Symmetry sectors of hard-core bosons on a graph of six sites and ten bonds

The bonds ⟨ij⟩ are 1–2, 1–3, 1–4, 2–3, 2–4, 3–5, 3–6, 4–5, 4–6, 5–6. N bosons, at most one to a site, have H = Σ [V nᵢnⱼ + t(bᵢ†bⱼ + bⱼ†bᵢ)]. Enclose the lowest eigenvalue E₀, and find its symmetry, for
  (a) N = 3; t = 2 on 1–2, 5–6 and 3 elsewhere; V = 6
  (b) N = 3; t = 1; V = 8
  (c) N = 3; t = 2 on 1–2, 5–6 and 3 elsewhere; V = −4

Bounds are rounded outwards (lower ones down, upper ones up).

(a) Split the 20 states by their signs under the site swap (1 2)(3 4)(5 6), the site swap (1 5)(2 6)(3 4) and the site swap (1 6)(2 5)(3 4). In a sector, the amplitudes of a few configurations fix the rest, and each row below gives Hψ at one of them.

Sector (+ + +), on 111000, 110010, 101100, 101010, 101001: [[18, 6, 6, 0, 0], [6, 8, 0, 6, 6], [6, 0, 14, 6, 6], [0, 6, 6, 12, 4], [0, 6, 6, 4, 12]]. Its characteristic polynomial is x⁵ − 64x⁴ + 1380x³ − 11480x² + 23264x + 71424 = (x − 8)(x⁴ − 56x³ + 932x² − 4024x − 8928). At x = −1.59 − u, x⁴ − 56x³ + 932x² − 4024x − 8928 is u⁴ + 62.36u³ + 1214.2886u² + 7428.55…u + 57.84…, which has no zero for u ≥ 0, and at x = −1.58 it has the other sign, about −16.32. The factor x − 8 vanishes at 8. So the lowest root lies between −1.59 and −1.58.

Sector (+ + −), on 101001: one level, 12.

Sector (+ − +), on 101010: one level, 12.

Sector (+ − −), on 111000, 110010, 101100: [[18, 6, 6], [6, 8, 0], [6, 0, 14]]. Each diagonal entry, less the sizes of the rest of its row, gives the start of a Gershgorin disc: 6, 2, 8. So no level is below 2.

Sector (− + +), on 111000: one level, 18.

Sector (− + −), on 110010, 101100, 101010: [[4, 0, 6], [0, 10, 6], [6, 6, 12]]. Its polynomial is x³ − 26x² + 136x + 24. At x = −0.2 − u, it is −(u³ + 26.6u² + 146.52u + 4.248), and at x = −0.1 it is 10.139. So the lowest root lies between −0.2 and −0.1.

Sector (− − +), on 110010, 101100, 101001: [[4, 0, −6], [0, 10, 6], [−6, 6, 12]]. Its polynomial is that of (− + −).

Sector (− − −), on 111000, 101010, 101001: [[18, 0, 0], [0, 12, 4], [0, 4, 12]]. Gershgorin's discs start at 18, 8, 8. So no level is below 8.

So −1.59 ≤ E₀ ≤ −1.58, in sector (+ + +). Every level of the other sectors is at least 1.38 higher.

(b) Split the 20 states by their signs under the site swap (1 2)(3 4)(5 6), the site swap (1 5)(2 6)(3 4) and the site swap (1 6)(2 5)(3 4).

Sector (+ + +), on 111000, 110010, 101100, 101010, 101001: [[24, 2, 2, 0, 0], [2, 9, 0, 2, 2], [2, 0, 17, 2, 2], [0, 2, 2, 16, 2], [0, 2, 2, 2, 16]]. Its polynomial is x⁵ − 82x⁴ + 2605x³ − 39960x² + 294684x − 829248 = (x − 14)(x⁴ − 68x³ + 1653x² − 16818x + 59232). At x = 7.8 − u, x⁴ − 68x³ + 1653x² − 16818x + 59232 is u⁴ + 36.8u³ + 426.84u² + 1544.352u + 52.0896, and at x = 7.9 it is −98.1139. The factor x − 14 vanishes at 14. So the lowest root lies between 7.8 and 7.9.

Sector (+ + −), on 101001: one level, 16.

Sector (+ − +), on 101010: one level, 16.

Sector (+ − −), on 111000, 110010, 101100: [[24, 2, 2], [2, 9, 0], [2, 0, 17]]. Gershgorin's discs start at 20, 7, 15. So no level is below 7.

Sector (− + +), on 111000: one level, 24.

Sector (− + −), on 110010, 101100, 101010: [[7, 0, 2], [0, 15, 2], [2, 2, 16]]. Its polynomial is x³ − 38x² + 449x − 1592. At x = 6.55 − u, it is −(u³ + 18.35u² + 79.9075u + 0.333…), and at x = 6.56 it is about 0.46. So the lowest root lies between 6.55 and 6.56.

Sector (− − +), on 110010, 101100, 101001: [[7, 0, −2], [0, 15, 2], [−2, 2, 16]]. Its polynomial is that of (− + −).

Sector (− − −), on 111000, 101010, 101001: [[24, 0, 0], [0, 16, 2], [0, 2, 16]]. Gershgorin's discs start at 24, 14, 14. So no level is below 14.

So 6.55 ≤ E₀ ≤ 6.56, in sectors (− + −) and (− − +). Every level of the other sectors is at least 0.44 higher. A bound from the fully symmetric sector alone would have been false.

(c) Split the 20 states by their signs under the site swap (1 2)(3 4)(5 6), the site swap (1 5)(2 6)(3 4) and the site swap (1 6)(2 5)(3 4).

Sector (+ + +), on 111000, 110010, 101100, 101010, 101001: [[−12, 6, 6, 0, 0], [6, −2, 0, 6, 6], [6, 0, −6, 6, 6], [0, 6, 6, −8, 4], [0, 6, 6, 4, −8]]. Its polynomial is x⁵ + 36x⁴ + 260x³ − 2640x² − 35136x − 89856 = (x + 4)(x + 12)(x³ + 20x² − 108x − 1872). At x = −20.88 − u, x³ + 20x² − 108x − 1872 is −(u³ + 42.64u² + 364.7232u + 0.617…), and at x = −20.87 it is about 3.03. The factor x + 12 vanishes at −12 and x + 4 vanishes at −4. So the lowest root lies between −20.88 and −20.87.

Sector (+ + −), on 101001: one level, −8.

Sector (+ − +), on 101010: one level, −8.

Sector (+ − −), on 111000, 110010, 101100: [[−12, 6, 6], [6, −2, 0], [6, 0, −6]]. Its polynomial is x³ + 20x² + 36x − 144. At x = −17.5 − u, it is −(u³ + 32.5u² + 254.75u + 8.375), and at x = −17.4 it is 16.776. So the lowest root lies between −17.5 and −17.4.

Sector (− + +), on 111000: one level, −12.

Sector (− + −), on 110010, 101100, 101010: [[−6, 0, 6], [0, −10, 6], [6, 6, −8]]. Gershgorin's discs start at −12, −16, −20. So no level is below −20.

Sector (− − +), on 110010, 101100, 101001: [[−6, 0, −6], [0, −10, 6], [−6, 6, −8]]. Gershgorin's discs start at −12, −16, −20. So no level is below −20.

Sector (− − −), on 111000, 101010, 101001: [[−12, 0, 0], [0, −8, 4], [0, 4, −8]]. Gershgorin's discs start at −12, −12, −12. So no level is below −12.

So −20.88 ≤ E₀ ≤ −20.87, in sector (+ + +). Every level of the other sectors is at least 0.87 higher.